Order of two Bloch levels at M in a hexagonal lattice with space group P6₃cm

A particle in the infinite continuum has H = −∇² + V, with

V = 0.6 C₁ + 0.6 C₂ + 0.4 C₃
C₁ = cos x + cos y + cos(x − y)
C₂ = [sin(2x − y) − sin(x − 2y) − sin(x + y)] cos z
C₃ = sin 2z

The coordinates are the phases bᵢ·r of the cell's reciprocal basis, so ∇² = ∂x² + ∂x∂y + ∂y² + 1.5∂z², with energies in units of ħ²b₁²/2m. Reciprocal vectors G = (h, j, l) have integer entries, and |G|² = h² + hj + j² + 1.5l².

At Bloch vector k = (1/2, 0, 0), sector A is odd under (x, y, z) → (−x, −x + y, z) and (−x, −y, z + π). Sector B is even under (−x, −x + y, z) and (x, x − y, z + π). Bound their lowest levels, E_A and E_B, and Δ = E_B − E_A.

Bounds are rounded outwards (lower ones down, upper ones up). Percentages and bounds on Δ come from the printed numbers.

Term by term V ≥ −(0.6×3 + 0.6×3 + 0.4×1) = −4, and subdividing the cell proves V ≥ v = −1.88.

Sector A has symmetrized waves of kinetic energy 0.25, 1.75, 2.25, …, of which 13 are needed.

function | kinetic energy t | mean square
f₁ = sin(x/2) | 0.25 | 1/2
f₂ = sin(3x/2 − y) + sin(x/2 + y) | 1.75 | 1
f₃ = sin(3x/2) | 2.25 | 1/2
f₄ = cos(3x/2 − y) cos z − cos(x/2 + y) cos z | 3.25 | 1/2
f₅ = sin(3x/2 − 2y) − sin(x/2 − 2y) | 3.25 | 1
f₆ = sin(5x/2 − y) + sin(3x/2 + y) | 4.75 | 1
f₇ = cos(3x/2 − 2y) cos z − cos(x/2 − 2y) cos z | 4.75 | 1/2
f₈ = sin(5x/2 − 2y) + sin(x/2 + 2y) | 5.25 | 1
f₉ = cos(5x/2 − y) cos z − cos(3x/2 + y) cos z | 6.25 | 1/2
f₁₀ = sin(x/2) sin 2z | 6.25 | 1/4
f₁₁ = sin(3x/2 − y) sin 2z + sin(x/2 + y) sin 2z | 7.75 | 1/2
f₁₂ = cos(5x/2 − 3y) cos z − cos(x/2 − 3y) cos z | 9.25 | 1/2
f₁₃ = cos(7x/2 − 2y) cos z − cos(3x/2 + 2y) cos z | 10.75 | 1/2

C₁f₁ = −(1/2) f₁ + (1/2) f₂ + (1/2) f₃
C₂f₁ = (1/2) f₄ + (1/2) f₇ − (1/2) f₉
C₃f₁ = f₁₀
Vf₁ = −0.3 f₁ + 0.3 f₂ + 0.3 f₃ + 0.3 f₄ + 0.3 f₇ − 0.3 f₉ + 0.4 f₁₀
C₁f₂ = f₁ + f₃ + (1/2) f₅ + (1/2) f₆ + (1/2) f₈
C₂f₂ = (1/2) f₄ + (1/2) f₇ + (1/2) f₁₂ − (1/2) f₁₃
C₃f₂ = f₁₁
Vf₂ = 0.6 f₁ + 0.6 f₃ + 0.3 f₄ + 0.3 f₅ + 0.3 f₆ + 0.3 f₇ + 0.3 f₈ + 0.4 f₁₁ + 0.3 f₁₂ − 0.3 f₁₃

So f₁ has energy θ = 0.25 − 0.3 = −0.05, and squared couplings (after normalization) w₂ = 0.3²×2 = 0.18, w₃ = 0.3² = 0.09, w₄ = 0.3² = 0.09, w₇ = 0.3² = 0.09, w₉ = 0.3² = 0.09 and w₁₀ = 0.4²/2 = 0.08. Orthogonal to f₁ and f₂, H ≥ t + v ≥ 2.25 − 1.88 = 0.37. So E = −0.319 is a lower bound if the Schur complement of H − E on f₁ and f₂ is nonnegative. Each other function lowers that by at most the product of its couplings over t + v − E, which leaves 1/2 × [[a, b], [b, c]], with
a = 0.269 − 0.09/0.689 − 0.09/1.689 − 0.09/3.189 − 0.17/4.689 ≥ 0.0206
c = 4.138 − 0.36/0.689 − 0.27/1.689 − 0.27/3.189 − 0.18/3.689 − 0.16/6.189 − 0.09/7.689 − 0.09/9.189 ≥ 3.2748
|b| = |0.6 − 0.18/0.689 − 0.09/1.689 − 0.09/3.189| ≤ 0.2573
As a > 0 and ac ≥ b², E_A ≥ −0.319. From above, f₁ + u f₂ has energy (−0.05 + 1.2 u + 3.5 u²)/(1 + 2 u²), and u = −0.16 gives E_A ≤ −0.144.

Sector B starts at t = 0.25, 0.75, 1.75, …, of which 13 are needed.

function | t | mean square
g₁ = cos(x/2) | 0.25 | 1/2
g₂ = cos(x/2 − y) | 0.75 | 1/2
g₃ = cos(3x/2 − y) + cos(x/2 + y) | 1.75 | 1
g₄ = cos(3x/2) | 2.25 | 1/2
g₅ = sin(x/2 − y) cos z | 2.25 | 1/4
g₆ = sin(3x/2 − y) cos z − sin(x/2 + y) cos z | 3.25 | 1/2
g₇ = cos(3x/2 − 2y) + cos(x/2 − 2y) | 3.25 | 1
g₈ = sin(3x/2 − 2y) cos z + sin(x/2 − 2y) cos z | 4.75 | 1/2
g₉ = sin(5x/2 − y) cos z − sin(3x/2 + y) cos z | 6.25 | 1/2
g₁₀ = cos(x/2) sin 2z | 6.25 | 1/4
g₁₁ = sin(5x/2 − 2y) cos z − sin(x/2 + 2y) cos z | 6.75 | 1/2
g₁₂ = cos(x/2 − y) sin 2z | 6.75 | 1/4
g₁₃ = sin(3x/2 − 3y) cos z | 8.25 | 1/4

C₁g₁ = (1/2) g₁ + g₂ + (1/2) g₃ + (1/2) g₄
C₂g₁ = (1/2) g₆ − (1/2) g₈ + (1/2) g₉
C₃g₁ = g₁₀
Vg₁ = 0.3 g₁ + 0.6 g₂ + 0.3 g₃ + 0.3 g₄ + 0.3 g₆ − 0.3 g₈ + 0.3 g₉ + 0.4 g₁₀
C₁g₂ = g₁ + (1/2) g₃ + (1/2) g₇
C₂g₂ = −(1/2) g₅ + (1/2) g₁₁ − (1/2) g₁₃
C₃g₂ = g₁₂
Vg₂ = 0.6 g₁ + 0.3 g₃ − 0.3 g₅ + 0.3 g₇ + 0.3 g₁₁ + 0.4 g₁₂ − 0.3 g₁₃

Here θ = 0.25 + 0.3 = 0.55, and w₂ = 0.6² = 0.36, w₃ = 0.3²×2 = 0.18, w₄ = 0.3² = 0.09, w₆ = 0.3² = 0.09, w₈ = 0.3² = 0.09, w₉ = 0.3² = 0.09 and w₁₀ = 0.4²/2 = 0.08. Keeping g₁ and g₂, with E = −0.4 below 1.75 − 1.88:
a = 0.95 − 0.18/0.27 − 0.09/0.77 − 0.09/1.77 − 0.09/3.27 − 0.17/4.77 ≥ 0.052
c = 1.15 − 0.18/0.27 − 0.045/0.77 − 0.18/1.77 − 0.17/5.27 − 0.045/6.77 ≥ 0.284
|b| = |0.6 − 0.18/0.27| ≤ 0.067
As a > 0 and ac ≥ b², E_B ≥ −0.4. From above, g₁ + u g₂ has energy (0.55 + 1.2 u + 0.75 u²)/(1 + u²), and u = −0.85 gives E_B ≤ 0.05.

So far −0.256 ≤ Δ ≤ 0.369, which leaves the order open. Now let P project on a sector's n functions of least kinetic energy, listed above or not. Ritz's upper bound ignores the rest. Schur's lower bound keeps the couplings to them, but lowers V to −1.88 among them. Aronszajn's lowers W = V + 1.88 ≥ 0 to WP(PWP)⁻¹PW, and also bounds the second level, which Temple's inequality needs.

sector | n | Ritz (upper) | Schur | Aronszajn | Temple | (upper − best lower)/splitting | time
A | 1 | −0.05 | −0.62 | −0.53 | −3.46 | 297% | 4 ms
A | 3 | −0.162 | −0.265 | −0.258 | −0.407 | 59% | 4 ms
A | 9 | −0.194 | −0.236 | −0.233 | −0.315 | 24% | 4 ms
A | 20 | −0.2234 | −0.2249 | −0.2249 | −0.2313 | 0.93% | 6 ms
A | 47 | −0.22450 | −0.22466 | −0.22465 | −0.22584 | 0.093% | 10 ms
A | 112 | −0.22463445 | −0.22463496 | −0.22463495 | −0.22464237 | 0.00031% | 29 ms
B | 1 | 0.55 | −1.36 | −1.18 | no bound | 1069% | 4 ms
B | 3 | 0.04 | −0.22 | −0.19 | −1.47 | 142% | 4 ms
B | 9 | −0.019 | −0.083 | −0.079 | −0.362 | 37% | 5 ms
B | 23 | −0.0589 | −0.0640 | −0.0637 | −0.1022 | 3.0% | 6 ms
B | 51 | −0.06257 | −0.06281 | −0.06281 | −0.06658 | 0.15% | 12 ms
B | 115 | −0.0627714 | −0.0627765 | −0.0627765 | −0.0629162 | 0.0032% | 26 ms
B | 265 | −0.06277617 | −0.06277618 | −0.06277619 | −0.06277648 | 6.2×10⁻⁶% | 0.2 s

Hence 0.16185827 ≤ Δ ≤ 0.16185878, and A is lower. Among all the levels at this k (uncertified), E_A is band 1 and E_B is band 2.

First-order perturbation theory gives Δ = 0.6. Second order gives −0.05 − 0.18/1.5 − 0.09/2 − 0.09/3 − 0.09/4.5 − 0.17/6 ≈ −0.2933 for A, which is provably too low, by about 42% of |Δ|. For B it gives 0.55 − 0.36/0.5 − 0.18/1.5 − 0.09/2 − 0.09/3 − 0.09/4.5 − 0.17/6 ≈ −0.4133, which is provably too low, by about 217% of |Δ|.

Against E_B ≈ −0.0628, at n = 9 the Ritz value, −0.0198, is 0.0430 too high and the Schur bound, −0.0830, is 0.0202 too low. The omitted part of the state has mean kinetic energy 5.9 and mean potential −0.2 (uncertified), where the bound assumes −1.88. Giving every omitted function the least of their kinetic energies, 4.75, makes the Schur bound −0.1054, which multiplies its error by 2.1. Using the floor −4 instead makes the Schur bound −0.1820, which multiplies its error by 5.9.